Which operators carry a lower bound: 10 electrons in 7 orbitals of formyl chloride with its C–Cl bond stretched to 2.85 Å

Formyl chloride (CHClO, SMILES O=CCl), with its C–Cl bond stretched from 1.74 to 2.85 Å. Bond lengths in Å: O–C 1.18; C–H 1.10. We keep 10 electrons in 7 localized RHF/6-31G orbitals, and freeze the other 22. Filled in the mean field: 1 = s(Cl), 2 = σ(C–H), 3 = π(O–C), 4 = σ(C–Cl), 5 = p(Cl). Empty: 6 = σ*(O–C–Cl), 7 = σ*(C–H).

Let a_p and b_p remove an up and a down electron from orbital p, and E_pq = a_p†a_q + b_p†b_q. Then H = Σ h_pq E_pq + ½ Σ (pq|rs) (E_pq E_rs − δ_qr E_ps) is defined by these rounded integrals, with h_pq = h_qp and (pq|rs) = (qp|rs) = (rs|pq). Any others are set to zero. That can drop small repulsion integrals, apart from their mean field, which we add to h. With that and the rounding, this H is only a model of the active space. Energies are in millihartree.
h11 = −3914, h22 = −3470, h33 = −3074, h44 = −3305, h55 = −3260, h66 = −3082, h77 = −2467, h12 = −11, h13 = 1, h14 = −162, h16 = 85, h17 = 16, h23 = −31, h24 = −62, h25 = −2, h26 = −28, h27 = −269, h34 = 87, h35 = −2, h36 = 212, h37 = −17, h46 = 76, h47 = 92, h67 = −149
(11|11) = 580, (11|22) = 169, (11|33) = 156, (11|44) = 427, (11|55) = 521, (11|66) = 263, (11|77) = 166, (22|22) = 696, (22|33) = 336, (22|44) = 265, (22|55) = 171, (22|66) = 417, (22|77) = 628, (33|33) = 654, (33|44) = 228, (33|55) = 158, (33|66) = 442, (33|77) = 312, (44|44) = 410, (44|55) = 389, (44|66) = 328, (44|77) = 249, (55|55) = 517, (55|66) = 249, (55|77) = 167, (66|66) = 469, (66|77) = 374, (77|77) = 640
(14|14) = 76, (15|15) = 112, (16|16) = 27, (23|23) = 9, (24|24) = 19, (26|26) = 37, (27|27) = 150, (34|34) = 18, (36|36) = 122, (45|45) = 22, (46|46) = 105, (47|47) = 20, (67|67) = 23
(11|14) = −15, (11|16) = 8, (11|24) = 16, (11|26) = 10, (11|27) = 13, (11|34) = 26, (11|36) = −40, (11|46) = −130, (11|47) = −45, (11|67) = 30, (22|14) = 20, (22|16) = −17, (22|17) = −8, (22|24) = −32, (22|26) = −26, (22|27) = 41, (22|34) = −50, (22|36) = −69, (22|37) = 9, (22|46) = 116, (22|47) = 55, (22|67) = −27, (33|14) = 16, (33|16) = −13, (33|23) = 8, (33|26) = −8, (33|27) = 58, (33|36) = 135, (33|46) = 108, (33|67) = −41, (44|14) = 27, (44|16) = −16, (44|23) = −10, (44|24) = 21, (44|26) = 18, (44|27) = 31, (44|36) = −52, (44|46) = −51, (44|47) = −25, (44|67) = 19, (55|24) = 15, (55|26) = 10, (55|27) = 13, (55|34) = 20, (55|36) = −36, (55|46) = −106, (55|47) = −38, (55|67) = 25, (66|14) = 21, (66|16) = −18, (66|24) = 15, (66|26) = 12, (66|27) = 91, (66|34) = −32, (66|36) = −25, (66|46) = 88, (66|67) = −19, (77|14) = 17, (77|16) = −15, (77|24) = −40, (77|26) = −24, (77|27) = −32, (77|34) = −40, (77|36) = −55, (77|37) = 9, (77|46) = 96, (77|47) = 64, (77|67) = −26
(13|14) = 11, (14|16) = −45, (14|17) = −14, (15|45) = 8, (16|17) = 8, (23|24) = −11, (23|26) = −17, (23|36) = 8, (23|67) = −11, (24|26) = 23, (24|27) = 27, (24|36) = −8, (24|67) = 12, (26|27) = 8, (26|36) = −12, (26|37) = −9, (26|67) = 22, (27|34) = −16, (27|36) = −25, (27|46) = 36, (27|47) = −22, (27|67) = −8, (34|36) = 34, (34|46) = −32, (36|37) = −9, (36|67) = −9, (37|67) = −9, (45|56) = −12, (46|47) = 24, (46|67) = −19

E₀ is the lowest energy of this finite-basis H for 10 electrons with total spin 0. ⟨H⟩ is linear in the moments γ_pq = ⟨E_pq⟩ and Γ(pq|rs) = ⟨E_pq E_rs⟩ − δ_qr γ_ps, the spin-free one- and two-electron reduced density matrices (RDMs). As H is real, we can take the state to be real, with γ_pq = γ_qp and Γ(pq|rs) = Γ(rs|pq) = Γ(qp|sr). Minimizing ⟨H⟩ over all values of the moments that meet a chosen set of necessary conditions is a semidefinite program, and gives a lower bound (the variational 2-RDM method, or bootstrap).

Our operators are the excitations E_pq, the triplet excitations M_pq = √6 b_p†a_q, the singlet pairs S_pq = b_q a_p + b_p a_q, the triplet pairs T_pq = √6 a_q a_p, the hole pairs S† and T†, and c_p = √2 a_p and c†. The square roots only clear fractions. Averaging a state over all directions of its spin leaves γ and Γ unchanged, so we always do so, for trial states too. Then γ and Γ determine the averages of our operators' products. Normal ordering gives
⟨E_pq†E_rs⟩ = δ_pr γ_qs + Γ(qp|rs)
⟨M_pq†M_rs⟩ = 3δ_pr γ_qs − Γ(qp|rs) − 2Γ(qs|rp)
⟨S_pq†S_rs⟩ = Γ(pr|qs) + Γ(ps|qr)
⟨T_pq†T_rs⟩ = Γ(pr|qs) − Γ(ps|qr)
For holes, add 2δ_pq w_rs + 2δ_rs w_pq − δ_ps w_rq − δ_rq w_ps to each Γ(pq|rs), where w = δ − γ.

The N-representability conditions that we impose are:
- Sum rules, two for the number of electrons and one for the total spin: R = Σ γ_pp − 10, R_pq = Σ_r Γ(pq|rr) − 9γ_pq and V_pq = Σ_r Γ(pr|rq) + 3γ_pq are zero.
- Box bounds: 0 ≤ γ_pp ≤ 2, 0 ≤ Γ(pp|qq) ≤ 4, and any other γ is within ±1 and Γ within ±2.
- ⟨A†A⟩ ≥ 0 for each single operator A above.
- The square O†O has ⟨O†O⟩ ≥ 0 for every real combination O of the operators in a chosen basis, so that their moment matrix ⟨A†B⟩ is positive semidefinite. It has a block for each type of operator, and the constant 1 counts as type E. Complete blocks give the P (S, T), Q (S†, T†) and G (E, M) conditions.

This H is small enough to diagonalize, so we do that first. To make a trial state, we take the main kets of the exact lowest state, and optimize and round their amplitudes. This trial state, which we don't normalize, gives an upper bound. In its kets, pq creates the singlet pair a_p†b_q† + a_q†b_p†, and pp creates a_p†b_p†.
ψ = 200|11 22 33 44 55⟩ − 46|11 22 33 55 66⟩ − 22|11 22 44 55 66⟩ + 20|11 22 33 46 55⟩ − 17|11 33 44 55 77⟩ − 15|11 22 33 55 67⟩ + 7|11 22 33 47 55⟩ − 6|11 22 33 55 77⟩ + 5|11 22 34 55 66⟩ − 5|11 27 33 46 55⟩ − 4|11 23 44 55 66⟩ − 4|11 24 33 55 77⟩ − 4|11 33 44 55 66⟩ + 4|11 33 55 66 77⟩ − 3|11 22 36 44 55⟩ − 3|11 23 44 55 67⟩ − 3|11 27 33 44 55⟩ + 3|11 27 33 55 66⟩ − 3|14 22 33 55 66⟩ − 3|16 22 33 44 55⟩ − 2|11 27 34 55 66⟩ − 2|11 33 44 55 67⟩ − 2|11 33 46 55 77⟩ + 2|11 44 55 66 77⟩ − 2|22 33 44 55 66⟩ + |11 22 34 55 67⟩ + |11 27 36 44 55⟩ − |14 22 33 55 67⟩ − |17 22 33 44 55⟩
Its energy is U ≈ −20482.627, and its correlation energy, counted from its first ket, is 62. The orbitals hold 2.00, 1.98, 1.97, 1.86, 2.00, 0.16 and 0.03 electrons. By the gap we mean U minus the lower bound, and by a gain or loss a rise or fall of the lower bound. We also use E₀ to judge our progress and decide when to stop.

We start with all 211 operators in the basis. The bound is then −20486.09, and the gap is 3.46. Adding the T1 and T2 conditions as well, ⟨O†O + OO†⟩ ≥ 0 for every cubic O, would leave 0.701. The question is which of our operators the bound needs, if we let the gap grow to a limit of about 11. Choices are made before rounding, and ties or very near ties are broken arbitrarily. Gains, losses and computed bounds follow from the rounded gaps, so a very small gain or loss shows as zero. Moments, matrix entries, weights and other diagnostics are each rounded from unrounded values, so they can disagree in the last digits, or show as zero when small. Numbers are computed in floating point unless they are called proved. Proved bounds are rounded outwards, and the windows between them come from the printed numbers, as do percentages. By the minimizer we mean the optimal moments, taken near their analytic centre if they aren't unique.

Leaving aside the smallest blocks:
block | operators | gap without it | gap with no other block
E | 50 | 38.2 | 99.7
M | 49 | 5.04 | 1264
S | 28 | 4.29 | 6653
S† | 28 | 35.7 | 5161
T | 21 | 3.46 | 13747
T† | 21 | 5.78 | 13203

The dual solution is a certificate: it writes ⟨H⟩ as the bound plus nonnegative terms, such as weighted squares. A term's slack is its value in ψ, so the slacks add up to the gap and show where the bound, or ψ, falls short. In a tight certificate, an operator's square can therefore have a large weight only if the operator nearly annihilates ψ. A certificate's split into squares isn't unique, so squares that we quote in different places can come from different splits.

These are some of the certificate's main squares:
weight | operator | slack
409 | E27 + 0.17 E66 − 0.17 E47 − 0.31 + … | 0.44
137 | E36 − 0.39 E37 − 0.28 E22 + 0.5 + … | 0.20
101 | S33† + 0.77 S36† + 0.25 S34† + 0.17 S46† + … | 0.16
89 | S22† − 0.3 S24† − 0.14 S26† + 0.13 S47† + … | 0.21
59 | S77 − 0.22 S67 + 0.16 S47 + 0.15 S66 + … | 0.12
58 | E46 + 0.45 E77 + 0.43 E22 − 1.27 + … | 0.20
41 | M36 + 0.37 M44 − 0.33 M27 − 0.25 M34 + … | 0.12
35 | E67 − 0.64 E32 + 0.51 E77 + 0.43 + … | 0.53
Since E27 puts an electron into the nearly full σ(C–H), it nearly annihilates ψ, and its square averages to only 0.023 there.
Since E36 puts an electron into the nearly full π(O–C), it nearly annihilates ψ, and its square averages to only 0.026 there.

Losses from leaving out sum rules instead: the R_pp → 0.00; the other R_pq → 0.00; the spin rules → 0.85; all but R → 2.91.

We first remove the whole of blocks T, c and c†, which leaves a gap of 3.46. We then try removing each operator in turn, and drop E11, E13, E14, E15, E21, E25, E31, E35, E41, E45, E51, E52, E53, E54, E55, E56, E57, E65, E75, M12, M13, M15, M17, M21, M25, M31, M35, M45, M51, M52, M53, M54, M55, M56, M57, M65, M71, M75, S11, S12, S13, S14, S15, S16, S17, S23, S25, S27, S35, S36, S37, S45, S55, S56, S57, S12† and S15†, which add little. That leaves a gap of 3.51. From here we remove one operator at a time. Removing an operator is like adding an infinite ε to its diagonal entry in the moment matrix. As ε grows, the bound falls at the rate Z, the operator's diagonal entry in the certificate's Gram matrix. But Z shrinks as other operators take over, at first over the range r = −Z/(dZ/dε). So Zr is a rough guide to the loss. It is usually too low, and far too low if the others can't take over fully. One extra solve gives Z and r for every operator, from the interior-point solver's Hessian on the central path at a barrier weight of gap/200. The first time, we try every removal by solving again. After that we try the four with the least Zr, five at random, and those that lost least when last tried. We take the one that loses least, and the tables show it with a random sample of the others that we tried.

Next we remove these, with the gap after each: M61 → 3.51; E71 → 3.52; M73 → 3.53; M66 → 3.54; M67 → 3.55; M26 → 3.57; S34 → 3.59; S33 → 3.60; M23 → 3.62; M11 → 3.63; M16 → 3.65; M77 → 3.66; M76 → 3.67; M32 → 3.69; M43 → 3.70; M42 → 3.72.

With 103 operators left, the gap is 3.72. We try 10 removals, and show 7.
operator | Z | r | Zr | loss
E12 | 52 | 0.00073 | 0.038 | 0.03
E17 | 36 | 0.00087 | 0.031 | 0.21
E61 | 0.046 | 1.1 | 0.051 | 0.06
E72 | 4.6 | 1.7 | 7.8 | 11.16
M22 | 3.7 | 0.0082 | 0.030 | 0.03
M41 | 0.13 | 0.22 | 0.029 | 0.04
S11† | 200 | 0.0081 | 1.6 | 630
We remove M22, which flips the spin in σ(C–H). That makes E12 matter more: its loss rises from 0.03 to 47.5.
The new minimizer has this moment matrix. For A = M14, B = M22, C = M46 and D = M41,
⟨A†A⟩ = 3γ44 − 2Γ(11|44) − Γ(14|41) = 0.00271
⟨A†B⟩ = −2Γ(12|24) − Γ(14|22) = 0.0032, ⟨B†B⟩ = 3γ22 − 3Γ(22|22) = 0.0106
⟨A†C⟩ = −3Γ(14|64) = 0.0233, ⟨B†C⟩ = −Γ(22|46) − 2Γ(24|62) = −0.002, ⟨C†C⟩ = 3γ66 − 2Γ(44|66) − Γ(46|64) = 0.33
⟨A†D⟩ = −3Γ(14|14) = −0.0197, ⟨B†D⟩ = −2Γ(12|24) − Γ(14|22) = 0.003, ⟨C†D⟩ = 3γ16 − Γ(14|46) − 2Γ(16|44) = 0.01, ⟨D†D⟩ = 3γ11 − 2Γ(11|44) − Γ(14|41) = 0.44
So O = A − 0.3B − 0.07C + 0.05D has ⟨O†O⟩ = −0.0010, against 0.0020 in ψ.

Next we remove these, with the gap after each: M41 → 3.77; M14 → 3.79; M74 → 3.82.

With 99 operators left, the gap is 3.82. We try 11 removals, and show 7.
operator | Z | r | Zr | loss
E44 | 13 | 0.015 | 0.20 | 0.49
M24 | 0.60 | 0.045 | 0.027 | 0.04
M33 | 4.3 | 0.0091 | 0.039 | 0.06
M47 | 2.5 | 0.021 | 0.053 | 0.06
S46 | 0.54 | 0.065 | 0.035 | 0.05
S37† | 4.6 | 0.012 | 0.055 | 0.05
T15† | 173 | 0.00022 | 0.038 | 8.09
We remove M24, which moves an electron from σ(C–Cl) to σ(C–H) and flips its spin.

Next we remove these, with the gap after each: S46 → 3.91; S37† → 3.96; M47 → 4.01.

With 95 operators left, the gap is 4.01. We try 12 removals, and show 7.
operator | Z | r | Zr | loss
E61 | 0.046 | 1.2 | 0.055 | 0.08
M44 | 4.2 | 0.032 | 0.13 | 0.34
M62 | 0.016 | 3.0 | 0.048 | 0.09
S26 | 0.46 | 0.13 | 0.060 | 0.07
S26† | 18 | 0.011 | 0.20 | 0.46
T15† | 176 | 0.00023 | 0.040 | 8.12
T36† | 122 | 0.013 | 1.6 | 4.67
We remove S26, which takes a singlet pair from σ(C–H) and σ*(O–C–Cl).

Next we remove these, with the gap after each: M64 → 4.16; E61 → 4.24.

With 92 operators left, the gap is 4.24. We try 11 removals, and show 5.
operator | Z | r | Zr | loss
E17 | 47 | 0.0011 | 0.052 | 0.38
E22 | 63 | 0.0089 | 0.56 | 1.87
M34 | 1.2 | 0.052 | 0.062 | 0.09
S25† | 10 | 0.0047 | 0.047 | 4.00
T15† | 177 | 0.00024 | 0.042 | 8.10
We remove M34, which moves an electron from σ(C–Cl) to π(O–C) and flips its spin.

Next we remove these, with the gap after each: M62 → 4.42; M46 → 4.53; M33 → 4.63; E24 → 4.74; E73 → 4.87.

With 86 operators left, the gap is 4.87. We try 12 removals, and show 8.
operator | Z | r | Zr | loss
E17 | 42 | 0.0011 | 0.046 | 0.40
E23 | 5.4 | 0.014 | 0.076 | 0.15
S24 | 0.10 | 1.3 | 0.13 | 0.23
S44 | 0.090 | 1.2 | 0.11 | 0.25
S13† | 64 | 0.0011 | 0.070 | 32.6
S25† | 13 | 0.0042 | 0.055 | 4.01
S67† | 1.9 | 0.94 | 1.8 | 37.3
T15† | 178 | 0.00028 | 0.050 | 8.13
We remove E23, which moves an electron from π(O–C) to σ(C–H).

With 85 operators left, the gap is 5.02. We try 12 removals, and show 6.
operator | Z | r | Zr | loss
E17 | 42 | 0.0011 | 0.046 | 0.39
S44 | 0.087 | 1.2 | 0.10 | 0.22
S47 | 4.0 | 0.030 | 0.12 | 0.21
S24† | 55 | 0.028 | 1.5 | 6.16
S66† | 6.8 | 1.3 | 8.8 | 81.0
T15† | 179 | 0.00029 | 0.052 | 8.13
We remove S47, which takes a singlet pair from σ(C–Cl) and σ*(C–H).
The new minimizer has Γ(47|77) = −0.0121 (−0.003 in ψ; coefficient 128 in ⟨H⟩, counting every term with this moment), Γ(22|22) = 1.98, Γ(24|27) = 0.007, Γ(27|27) = −0.184, Γ(44|77) = 0.036, Γ(47|74) = −0.017 and Γ(77|77) = 0.0205. For O = S77 + 0.8 S47 + 0.1 S22,
⟨O†O⟩ = 2Γ(77|77) + 0.64[Γ(44|77) + Γ(47|74)] + 0.02Γ(22|22) + 3.2Γ(47|77) + 0.4Γ(27|27) + 0.32Γ(24|27) = 0.0410 + 0.0122 + 0.0396 − 0.0387 − 0.0736 + 0.0022 = −0.0173, against 0.015 in ψ.

Next we remove these, with the gap after each: S24 → 5.44; S67 → 5.59.

With 82 operators left, the gap is 5.59. We try 12 removals, and show 6.
operator | Z | r | Zr | loss
E17 | 44 | 0.0013 | 0.057 | 0.37
E66 | 37 | 0.032 | 1.2 | 27.4
S66 | 0.68 | 0.069 | 0.047 | 0.09
S11† | 213 | 0.017 | 3.6 | 865
T12† | 77 | 0.0043 | 0.33 | 7.64
T15† | 176 | 0.00032 | 0.056 | 8.14
We remove S66, which takes a singlet pair from σ*(O–C–Cl).
The new minimizer has Γ(67|67) = 0.000 (0.015 in ψ; coefficient 23 in ⟨H⟩), Γ(26|26) = −0.09 (−0.04 in ψ; coefficient 37 in ⟨H⟩), Γ(22|22) = 1.97, Γ(24|24) = 0.03, Γ(27|27) = −0.184, Γ(44|44) = 1.82, Γ(46|46) = −0.430, Γ(47|47) = −0.057, Γ(66|66) = 0.117 and Γ(77|77) = 0.019. For O = S77 + 0.7 S66 + 0.2 S44 + 0.1 S22,
⟨O†O⟩ = 2Γ(77|77) + 0.98Γ(66|66) + 0.08Γ(44|44) + 0.02Γ(22|22) + 2.8Γ(67|67) + 0.8Γ(47|47) + 0.4Γ(27|27) + 0.56Γ(46|46) + 0.28Γ(26|26) + 0.08Γ(24|24) = 0.338 (diagonal) − 0.383 (cross terms) = −0.045, against 0.034 in ψ.

With 81 operators left, the gap is 5.68. We try 11 removals, and show 8.
operator | Z | r | Zr | loss
E17 | 43 | 0.0013 | 0.056 | 0.37
E74 | 0.35 | 0.82 | 0.29 | 0.67
S44 | 0.054 | 2.6 | 0.14 | 0.24
S25† | 17 | 0.0039 | 0.066 | 4.00
T15† | 177 | 0.00033 | 0.058 | 8.13
T36† | 116 | 0.016 | 1.9 | 4.82
T45† | 223 | 0.0045 | 1.0 | 13.39
T47† | 14 | 0.23 | 3.2 | 4.17
We remove S44, which takes a singlet pair from σ(C–Cl).
The new minimizer has Γ(27|27) = −0.184 (−0.166 in ψ; coefficient 150 in ⟨H⟩), Γ(47|47) = −0.083 (−0.054 in ψ; coefficient 20 in ⟨H⟩), Γ(22|22) = 1.97, Γ(24|24) = 0.03, Γ(44|44) = 1.82 and Γ(77|77) = 0.0171. For O = S77 + 0.1 S22 + 0.04 S44,
⟨O†O⟩ = 2Γ(77|77) + 0.02Γ(22|22) + 0.0032Γ(44|44) + 0.4Γ(27|27) + 0.16Γ(47|47) + 0.016Γ(24|24) = 0.0342 + 0.0394 + 0.0058 − 0.0736 − 0.0133 + 0.0005 = −0.0070, against 0.0050 in ψ.

Next we remove these, with the gap after each: M44 → 6.20; T67† → 6.53.

With 78 operators left, the gap is 6.53. We try 14 removals, and show 7.
operator | Z | r | Zr | loss
M36 | 14 | 0.021 | 0.29 | 0.85
M37 | 5.7 | 0.063 | 0.36 | 0.40
M63 | 0.30 | 1.2 | 0.36 | 0.93
S23† | 44 | 0.022 | 1.0 | 1.67
S25† | 18 | 0.0051 | 0.092 | 3.99
S35† | 27 | 0.0046 | 0.12 | 0.43
S57† | 7.6 | 0.062 | 0.47 | 0.86
We remove M37, which moves an electron from σ*(C–H) to π(O–C) and flips its spin.
The new minimizer has Γ(33|66) = 0.288 (0.264 in ψ) and γ67 = 0.055 (0.044 in ψ; coefficient −298 in ⟨H⟩). For A = M36, B = M37 and C = M63,
⟨A†A⟩ = 3γ66 − 2Γ(33|66) − Γ(36|63) = 0.078
⟨A†B⟩ = 3γ67 − 2Γ(33|67) − Γ(36|73) = 0.025, ⟨B†B⟩ = 3γ77 − 2Γ(33|77) − Γ(37|73) = 0.038
⟨A†C⟩ = −3Γ(36|36) = 0.64, ⟨B†C⟩ = −3Γ(36|37) = −0.09, ⟨C†C⟩ = 3γ33 − 2Γ(33|66) − Γ(36|63) = 5.47
So O = A − 0.6B − 0.1C has ⟨O†O⟩ = −0.022, against 0.0074 in ψ.

Next we remove M27, which leaves a gap of 7.32.

With 76 operators left, the gap is 7.32. We try 12 removals, and show 6.
operator | Z | r | Zr | loss
E17 | 43 | 0.0020 | 0.086 | 1.54
E37 | 61 | 0.027 | 1.6 | 39.4
E44 | 13 | 0.026 | 0.34 | 0.58
E77 | 90 | 0.019 | 1.7 | 10.99
M72 | 0.021 | 2.9 | 0.061 | 0.18
T13† | 70 | 0.0016 | 0.11 | 4.77
We remove M72, which moves an electron from σ(C–H) to σ*(C–H) and flips its spin.
The new minimizer has Γ(33|66) = 0.285 (0.264 in ψ). For A = M36, B = M63 and C = M72,
⟨A†A⟩ = 3γ66 − 2Γ(33|66) − Γ(36|63) = 0.0754
⟨A†B⟩ = −3Γ(36|36) = 0.643, ⟨B†B⟩ = 3γ33 − 2Γ(33|66) − Γ(36|63) = 5.48
⟨A†C⟩ = −2Γ(26|37) − Γ(27|36) = −0.22, ⟨B†C⟩ = −2Γ(23|67) − Γ(27|63) = 0.00, ⟨C†C⟩ = 3γ22 − 2Γ(22|77) − Γ(27|72) = 5.85
So O = A − 0.1B + 0.04C has ⟨O†O⟩ = −0.0066, against 0.013 in ψ.

With 75 operators left, the gap is 7.50. We try 11 removals, and show 8.
operator | Z | r | Zr | loss
M36 | 5.5 | 0.011 | 0.061 | 0.07
M63 | 0.10 | 0.63 | 0.063 | 0.07
S16† | 69 | 0.0077 | 0.53 | 96.5
S17† | 52 | 0.0042 | 0.22 | 2.27
S35† | 30 | 0.0043 | 0.13 | 0.44
T15† | 173 | 0.00044 | 0.076 | 8.17
T17† | 47 | 0.0057 | 0.27 | 0.68
T45† | 215 | 0.0052 | 1.1 | 12.60
We remove M36, which moves an electron from σ*(O–C–Cl) to π(O–C) and flips its spin.
The new minimizer has Γ(33|66) = 0.282 (0.264 in ψ) and Γ(36|36) = −0.219 (−0.198 in ψ; coefficient 122 in ⟨H⟩). For A = M36 and B = M63,
⟨A†A⟩ = 3γ66 − 2Γ(33|66) − Γ(36|63) = 0.072
⟨A†B⟩ = −3Γ(36|36) = 0.658, ⟨B†B⟩ = 3γ33 − 2Γ(33|66) − Γ(36|63) = 5.48
So O = A − 0.12B has ⟨O†O⟩ = −0.0070, against 0.010 in ψ.

Next we remove these, with the gap after each: M63 → 7.57; S35† → 7.98.

With 72 operators left, the gap is 7.98. We try 13 removals, and show 8.
operator | Z | r | Zr | loss
1 | 1359 | 0.00070 | 1.0 | 2.44
E17 | 43 | 0.0022 | 0.095 | 1.65
E26 | 38 | 0.025 | 1.0 | 5.12
S13† | 67 | 0.0015 | 0.10 | 114.6
S23† | 82 | 0.052 | 4.3 | 3.56
S46† | 88 | 0.10 | 8.8 | 252.0
T13† | 70 | 0.0017 | 0.12 | 4.45
T17† | 53 | 0.0059 | 0.31 | 0.68
We remove T17†, which puts a triplet pair into s(Cl) and σ*(C–H). That makes the constant matter more: its loss rises from 2.44 to 8.53.
The new minimizer has γ47 = 0.024 (0.046 in ψ; coefficient 184 in ⟨H⟩) and Γ(11|44) = 3.67 (3.71 in ψ). For A = T14† and B = T17†,
⟨A†A⟩ = 6 − 3γ11 − 3γ44 + Γ(11|44) − Γ(14|41) = 0.000
⟨A†B⟩ = −3γ47 + Γ(11|47) − Γ(14|71) = 0.021, ⟨B†B⟩ = 6 − 3γ11 − 3γ77 + Γ(11|77) − Γ(17|71) = 0.004
So O = A − 0.9B has ⟨O†O⟩ = −0.035, against 0.0025 in ψ.

With 71 operators left, the gap is 8.66. We try 12 removals, and show 7.
operator | Z | r | Zr | loss
E16 | 170 | 0.052 | 8.8 | 40.4
E74 | 0.95 | 1.4 | 1.3 | 1.66
E76 | 12 | 0.23 | 2.8 | 25.1
S77 | 29 | 0.037 | 1.1 | 0.68
S17† | 80 | 0.029 | 2.3 | 7.94
S57† | 4.5 | 0.026 | 0.12 | 0.46
T37† | 9.1 | 0.10 | 0.91 | 5.46
We remove S57†, which puts a singlet pair into p(Cl) and σ*(C–H). That makes the constant matter more: its loss rises from 8.53 to 45.8.
The new minimizer has Γ(25|57) = 0.073 (0.039 in ψ; coefficient 0 in ⟨H⟩) and Γ(22|55) = 3.92 (3.96 in ψ). For A = S25† and B = S57†,
⟨A†A⟩ = 2 − γ22 − γ55 + Γ(22|55) + Γ(25|52) = 0.00
⟨A†B⟩ = −γ27 + Γ(25|57) + Γ(27|55) = 0.049, ⟨B†B⟩ = 2 − γ55 − γ77 + Γ(55|77) + Γ(57|75) = 0.01
So O = A − 0.9B has ⟨O†O⟩ = −0.080, against 0 in ψ.

With 70 operators left, the gap is 9.12. We try 11 removals, and show 5.
operator | Z | r | Zr | loss
E32 | 5.4 | 0.027 | 0.15 | 0.29
E62 | 0.50 | 1.1 | 0.55 | 1.06
S77 | 26 | 0.036 | 0.94 | 0.67
S33† | 142 | 0.18 | 26 | 41.5
T35† | 58 | 0.0025 | 0.15 | 4.51
We remove E32, which moves an electron from σ(C–H) to π(O–C).
The new minimizer has Γ(23|37) = 0.074 (0.04 in ψ; coefficient 0 in ⟨H⟩), γ22 = 1.973, γ27 = −0.054, γ77 = 0.051, Γ(23|32) = −1.950, Γ(23|47) = −0.017, Γ(37|73) = −0.046, Γ(37|74) = 0.006 and Γ(47|74) = −0.02. For O = E37 − 0.7 E32 − 0.4 E47,
⟨O†O⟩ = [γ77 + Γ(37|73)] + 0.49[γ22 + Γ(23|32)] + 0.16[γ77 + Γ(47|74)] − 1.4[γ27 + Γ(23|37)] − 0.8Γ(37|74) + 0.56Γ(23|47) = 0.0050 + 0.0113 + 0.0050 − 0.0280 − 0.0048 − 0.0095 = −0.0210, against 0.015 in ψ.

With 69 operators left, the gap is 9.41. We try 12 removals, and show 8.
operator | Z | r | Zr | loss
E17 | 68 | 0.014 | 1.0 | 17.73
E62 | 0.52 | 1.1 | 0.57 | 1.16
S22 | 0.31 | 1.3 | 0.40 | 0.66
S77 | 25 | 0.034 | 0.85 | 0.66
S11† | 186 | 0.028 | 5.2 | 865
T13† | 35 | 0.0048 | 0.17 | 5.27
T15† | 97 | 0.0010 | 0.10 | 8.49
T35† | 57 | 0.0026 | 0.15 | 5.36
We remove S22, which takes a singlet pair from σ(C–H).
The new minimizer has Γ(77|77) = 0.007 (0.017 in ψ), Γ(27|27) = −0.21 (−0.17 in ψ; coefficient 150 in ⟨H⟩) and Γ(22|22) = 1.97. For O = S77 + 0.1 S22,
⟨O†O⟩ = 2Γ(77|77) + 0.02Γ(22|22) + 0.4Γ(27|27) = 0.014 + 0.039 − 0.084 = −0.031, against 0.0076 in ψ.

Next we remove these, with the gap after each: S77 → 10.07; E43 → 10.86.

Every removal that we try now would take the gap past our limit, so we stop. A check of all the removals shows that the cheapest, of E62, would raise it to 11.91. We end with these 66 operators, for which the bound is −20493.49 and the gap is 10.86:
Block E: 1, E12, E16, E17, E22, E26, E27, E33, E34, E36, E37, E42, E44, E46, E47, E62, E63, E64, E66, E67, E72, E74, E76, E77
Block S†: all but S12†, S15†, S35†, S37† and S57†
Block T†: all but T17† and T67†

Losses don't add. Two operators that can stand in for each other lose more together than the sum, and two that need each other lose less. We try a random 40 of the 1328 pairs that share an orbital or a block. These are the three that lose most relative to the sum, the two that lose least, and three more at random:
A | B | without A | without B | without both
1 | E44 | 52.0 | 12.18 | 68.8
E22 | S27† | 16.22 | 2.45 | 440
E22 | T23† | 16.22 | 10.79 | 62.1
E26 | T25† | 11.00 | 7.10 | 60.2
E76 | S17† | 31.1 | 106.2 | 194.0
S13† | S44† | 114.5 | 382 | 463
S36† | T26† | 79.8 | 59.4 | 185.3
T23† | T26† | 10.79 | 59.4 | 65.5

The sum-of-squares certificate for the conditions that we chose, rounded to rational numbers and verified in exact arithmetic, proves E₀ ≥ −20493.49. These are some of its main squares:
weight | operator | slack
372 | E27 + 0.19 E66 + 0.16 E46 − 0.37 + … | 1.1
269 | E77 + 0.79 E22 + 0.45 E33 − 3.24 + … | 1.5
201 | E16 − 0.35 E17 + 0.2 E46 + 0.23 + … | 0.1
162 | E36 − 0.2 E26 − 0.19 E37 − 0.28 + … | 0.6
138 | S33† + 0.58 S36† + 0.14 S66† + 0.13 S46† + … | 0.5
128 | S22† − 0.16 S24† + 0.12 S77† + 0.1 S47† + … | 0.7
The operator E16 − 3.1 E17 takes an electron from the combination of orbitals φ6 − 3.1φ7 (where φ_p is orbital p), which holds only 0.02 electrons. So its square averages to only 0.00023 in ψ, against 0.0014 for E16 alone.
To see why S33† and S66† go together, note that S33†|11 22 44 55 66⟩ = S66†|11 22 33 44 55⟩. These kets have amplitudes −22 and 200 in ψ, so they cancel in S33† + 0.11 S66†. Its square averages to 0.00020 in ψ, against 0.044 for S33† alone.
Note that S22†|11 33 44 55 77⟩ = S77†|11 22 33 44 55⟩. These kets have amplitudes −17 and 200 in ψ, so they cancel in S22† + 0.085 S77†. Its square averages to 0.0023 in ψ, against 0.031 for S22† alone.

With the trial state, we have proved −20493.49 ≤ E₀ ≤ −20482.62, a window of 10.87, or 18% of ψ's correlation energy. Our earlier diagonalization gave E₀ ≈ −20483.31, so the lower bound is off by 10.18 and the upper by 0.69.